Sharing out the kinetic energy in H₆⁵⁺ as a piece of the triangular lattice

Nuclei 1–6, each of charge 1, are fixed in the xy plane at (0,0), (0,2), (1,1), (3,1), (5,1) and (7,1), with x in units of 0.3 and y in units of 0.3√3. An electron in ℝ³, at distances r₁, …, r₆ from them, has H = −½Δ − 1/r₁ − … − 1/r₆ in atomic units. How well do fragments of fewer than 6 nuclei bound its ground energy E from below?

Bounds are rounded outwards (lower ones down, upper ones up). Gaps, and the percentages of them closed, come from the printed bounds.

The point group C₂v makes the sites within {1,2} equivalent. The distances are
site | to 1 | to 2 | to 3 | to 4 | to 5 | to 6
1 | 0 | 1.04 | 0.6 | 1.04 | 1.59 | 2.16
3 | 0.6 | 0.6 | 0 | 0.6 | 1.2 | 1.8
4 | 1.04 | 1.04 | 0.6 | 0 | 0.6 | 1.2
5 | 1.59 | 1.59 | 1.2 | 0.6 | 0 | 0.6
6 | 2.16 | 2.16 | 1.8 | 1.2 | 0.6 | 0

If H is an average of Hamiltonians with charges on fewer sites, E is at least the average of their ground energies, since H's ground state is a trial state for each of these fragments. If each fragment's weight is shared among its images under C₂v, it's enough to match the total charges 2 on {1,2}, 1 on {3}, 1 on {4}, 1 on {5} and 1 on {6}. Single atoms do best with charge 6 each and the weights 1/3, 1/6, 1/6, 1/6 and 1/6, which gives E ≥ −18. For more sites, a search with linear programs picks weights, and charges in steps of 0.5. Beyond pairs it skips some sets of sites, favouring the most spread out. Pairs are certified in spheroidal coordinates, larger fragments by Birman–Schwinger.

With nearest-neighbour pairs:
−½Δ − 4/r₁ − 2/r₃ (sites 0.6 apart) ≥ −11.490, weight 1/2
−½Δ − 4/r₄ − 2/r₅ (sites 0.6 apart) ≥ −11.490, weight 1/4
−½Δ − 2/r₅ − 4/r₆ (sites 0.6 apart) ≥ −11.490, weight 1/4
The charges add up: (1/2)(4) = 2 on {1,2}; (1/2)(2) = 1 on {3}; (1/4)(4) = 1 on {4}; (1/4)(2) + (1/4)(2) = 1 on {5}; (1/4)(4) = 1 on {6}. So E ≥ −(1/2)(11.490) − (1/4)(11.490) − (1/4)(11.490) ≥ −11.490.

With all pairs:
−½Δ − 3/r₁ − 3/r₄ (sites 1.04 apart) ≥ −8.049, weight 1/3
−½Δ − 3/r₁ − 3/r₅ (sites 1.59 apart) ≥ −6.648, weight 1/3
−½Δ − 3/r₃ − 3/r₆ (sites 1.8 apart) ≥ −6.334, weight 1/3
The charges add up: (1/3)(3) + (1/3)(3) = 2 on {1,2}; (1/3)(3) = 1 on {3}; (1/3)(3) = 1 on {4}; (1/3)(3) = 1 on {5}; (1/3)(3) = 1 on {6}. So E ≥ −(1/3)(8.049) − (1/3)(6.648) − (1/3)(6.334) ≥ −7.011.

With triples:
−½Δ − 2/r₁ − 2/r₂ − 2.5/r₄ (sites 1.04, 1.04, 1.04 apart) ≥ −7.580, weight 1/10
−½Δ − 2/r₁ − 2/r₂ − 2.5/r₅ (sites 1.04, 1.59, 1.59 apart) ≥ −6.202, weight 2/5
−½Δ − 2/r₃ − 1.5/r₄ − 2/r₆ (sites 0.6, 1.8, 1.2 apart) ≥ −5.788, weight 1/2
The charges add up: (1/10)(4) + (2/5)(4) = 2 on {1,2}; (1/2)(2) = 1 on {3}; (1/10)(2.5) + (1/2)(1.5) = 1 on {4}; (2/5)(2.5) = 1 on {5}; (1/2)(2) = 1 on {6}. So E ≥ −(1/10)(7.580) − (2/5)(6.202) − (1/2)(5.788) ≥ −6.133.

With quadruples:
−½Δ − 2/r₁ − 2/r₂ − 1.5/r₄ − 2/r₅ (sites 1.04, 1.04, 1.59, 1.04, 1.59, 0.6 apart) ≥ −7.925, weight 1/4
−½Δ − 1.5/r₁ − 1.5/r₂ − 1.5/r₄ − 2/r₆ (sites 1.04, 1.04, 2.16, 1.04, 2.16, 1.2 apart) ≥ −5.746, weight 5/36
−½Δ − 2/r₁ − 2/r₂ − 2/r₄ − 2.5/r₆ ≥ −8.252, weight 1/18
−½Δ − 0.5/r₁ − 1.5/r₃ − 1/r₄ − 1.5/r₆ (sites 0.6, 1.04, 2.16, 0.6, 1.8, 1.2 apart) ≥ −4.117, weight 1/18
−½Δ − 1/r₁ − 1.5/r₃ − 1.5/r₄ − 2/r₆ ≥ −6.013, weight 1/6
−½Δ − 0.5/r₁ − 2/r₃ − 1.5/r₅ − 0.5/r₆ (sites 0.6, 1.59, 2.16, 1.2, 1.8, 0.6 apart) ≥ −4.367, weight 1/3
The charges add up: (1/4)(4) + (5/36)(3) + (1/18)(4) + (1/18)(0.5) + (1/6)(1) + (1/3)(0.5) = 2 on {1,2}; (1/18)(1.5) + (1/6)(1.5) + (1/3)(2) = 1 on {3}; (1/4)(1.5) + (5/36)(1.5) + (1/18)(2) + (1/18)(1) + (1/6)(1.5) = 1 on {4}; (1/4)(2) + (1/3)(1.5) = 1 on {5}; (5/36)(2) + (1/18)(2.5) + (1/18)(1.5) + (1/6)(2) + (1/3)(0.5) = 1 on {6}. So E ≥ −(1/4)(7.925) − (5/36)(5.746) − (1/18)(8.252) − (1/18)(4.117) − (1/6)(6.013) − (1/3)(4.367) ≥ −5.925.

All 6 nuclei together, with 12 Sturmian shells each, give −5.7635 ≤ E ≤ −5.7595 in 1.9 s. Gaps are measured from −5.7595.
fragments | site sets tried | lower | gap/(−E) | previous gap closed | added time
atoms | 5 | −18 | 213% | – | –
nearest-neighbour pairs | 4 | −11.490 | 99% | 53% | 0.3 s
all pairs | 11 | −7.011 | 22% | 78% | 0.3 s
triples | 8 | −6.133 | 6.5% | 70% | 6.9 s
quadruples | 6 | −5.925 | 2.9% | 56% | 26 s

By weight, the chosen pairs are 1.48 apart, against 1.19 over all 15 pairs. Searching again without one pair and its equivalents takes −7.011 to −7.572 for {1,4}, −7.177 for {1,5} and −7.177 for {3,6}. The pair bound lets each fragment choose its own state, with these uncertified moments:
state | ⟨−½Δ⟩ | ⟨1/r⟩ at 1,2 | ⟨1/r⟩ at 3 | ⟨1/r⟩ at 4 | ⟨1/r⟩ at 5 | ⟨1/r⟩ at 6
{1,4}, charges 3, 3 | 4.21 | 2.04 | – | 2.04 | – | –
{1,5}, charges 3, 3 | 3.95 | 1.77 | – | – | 1.77 | –
{3,6}, charges 3, 3 | 4.03 | – | 1.73 | – | – | 1.73
all 6 | 2.0 | 1.20 | 1.75 | 1.73 | 1.19 | 0.739
On average they pay 4.06 of kinetic energy for 11.1 of attraction, where the real state pays 2.0 for 7.8.

The nuclei repel by at least 15.62, so the −11.490 from nearest-neighbour pairs, unlike the atoms' bound, puts this geometry above −0.5, the energy of hydrogen and 5 distant bare nuclei.